Random pinning in a harmonic ABB chain: the zero-point energy

Atoms of mass 1 (A) and 1/4 (B) on the infinite ABB chain (the pattern A, B, B repeats) have one displacement x each. An A site (1/3 of all) has 2 AB bonds, and a B site has 1 AB bond and 1 BB bond. A bond costs ½K(x_i − x_j)², with K = 1 (AB) and 1 (BB), and each B site has a tether x². Independently, with probability 2/3, each tether is removed.
Bound the quantum ground-state energy per atom, e, with ħ = 1.

Bounds and ranges, including those in percent, are rounded outwards (lower ends down, upper ends up). Gaps and other percentages come from the printed bounds.

Let ξ = 1 or 0 be the factor on a tether's stiffness, so that ξ_k = ⟨ξᵏ⟩ = 1/3 for every k ≥ 1. With D the force-constant matrix in mass-weighted coordinates, e = ½ tr √D per atom. This is 1.533290 to 1.533291 if every ξ = 1, and 1.071103 to 1.071172 if every ξ = 0. It is jointly concave in the ξ's and, as a trace norm, jointly convex in their square roots. By Jensen's inequality, the uniform crystal with ξ = 1/3 gives e ≤ 1.263, and that with ξ = 1/9 = ⟨√ξ⟩² gives e ≥ 1.146. Raising one ξ lowers D^(−1/2), and with it the slope of e in any other, so e is also concave in the probability. Two pure domains thus give e ≥ 1/3 × 1.533290 + 2/3 × 1.071103 ≥ 1.225.

At most μ₀ = 1 mode per atom can have ω > 0. The moments μ_k = tr Dᵏ per atom are sums over closed walks on the atoms. Staying has the weight 2/m on A and (2 + 2ξ)/m on B, and stepping along a bond −K/m. Using one tether j times brings a factor ξ_j:
μ₁ = 6 + (16/3)ξ₁ = 70/9
μ₂ = 60 + (256/3)ξ₁ + (128/3)ξ₂ = 308/3
μ₃ = 680 + 1344ξ₁ + 1024ξ₂ + (1024/3)ξ₃ = 14248/9
μ₄ = 8112 + (61952/3)ξ₁ + (59392/3)ξ₂ + (4096/3)ξ₁² + (32768/3)ξ₃ + (8192/3)ξ₄ = 710032/27

Now 2e sums ω over the modes, and μ_k sums ω²ᵏ. By Hölder's inequality, e ≤ ½√(μ₀μ₁) ≤ 1.3945 and e ≥ ½√(μ₁³/μ₂) ≥ 1.0703. Polynomials that are nonnegative for ω ≥ 0 and have no odd power beyond ω, summed over the modes, do better:
(ω − 1.5)²(ω − 4)²(ω² + 11ω + 36.25) = ω⁶ − 42.5ω⁴ + 841.5625ω² − 1996.5ω + 1305 ≥ 0, so 3993e ≤ 1305μ₀ + 841.5625μ₁ − 42.5μ₂ + μ₃, or e ≤ 1.2698.
ω(ω − 3)²(ω − 4)²(61ω³ + 854ω² + 4309ω + 8232) = 61ω⁸ − 3194ω⁶ + 64621ω⁴ − 762480ω² + 1185408ω ≥ 0, so 2370816e ≥ 762480μ₁ − 64621μ₂ + 3194μ₃ − 61μ₄, or e ≥ 1.1592.

Such polynomials with n double roots need the moments up to μ_2n, and the best roots are Gauss nodes. The moments are exact, from an expansion in the fluctuations of ξ with the listed number of terms.
n | μ_2n/μ_(2n−1) | terms | e ≥ | e ≤ | gap/upper bound | seconds from n − 1 to n
2 | 16.6 | 16 | 1.1670 | 1.2691 | 8.0% | 0.001
3 | 17.8 | 32 | 1.1960 | 1.2446 | 3.9% | 0.001
4 | 18.4 | 57 | 1.2133 | 1.2377 | 2.0% | 0.001
5 | 18.7 | 96 | 1.2251 | 1.2362 | 0.90% | 0.001
6 | 19.0 | 158 | 1.2285 | 1.2350 | 0.53% | 0.002
8 | 19.3 | 406 | 1.23130 | 1.23389 | 0.21% | 0.003
10 | 19.6 | 951 | 1.23235 | 1.23372 | 0.11% | 0.004
12 | 19.8 | 2161 | 1.23291 | 1.23359 | 0.055% | 0.008
14 | 19.9 | 4787 | 1.23314 | 1.23356 | 0.034% | 0.01
16 | 20.0 | 10355 | 1.233283 | 1.233526 | 0.020% | 0.03
In all, 1.233283 ≤ e ≤ 1.233526.

The random mixture lies 0.65% to 0.69% above two pure domains. At other probabilities, with n = 15:
probability | μ₁ | μ₂ | e ≥ | e ≤ | excess over domains
0.1 | 10.8 | 175.2 | 1.489623 | 1.489625 | 0.171% to 0.172%
0.25 | 10 | 156 | 1.423363 | 1.423375 | 0.395% to 0.398%
0.5 | 26/3 | 124 | 1.310544 | 1.310652 | 0.63% to 0.65%
0.75 | 22/3 | 92 | 1.19368 | 1.19423 | 0.58% to 0.64%
0.9 | 98/15 | 72.8 | 1.12053 | 1.12182 | 0.2% to 0.5%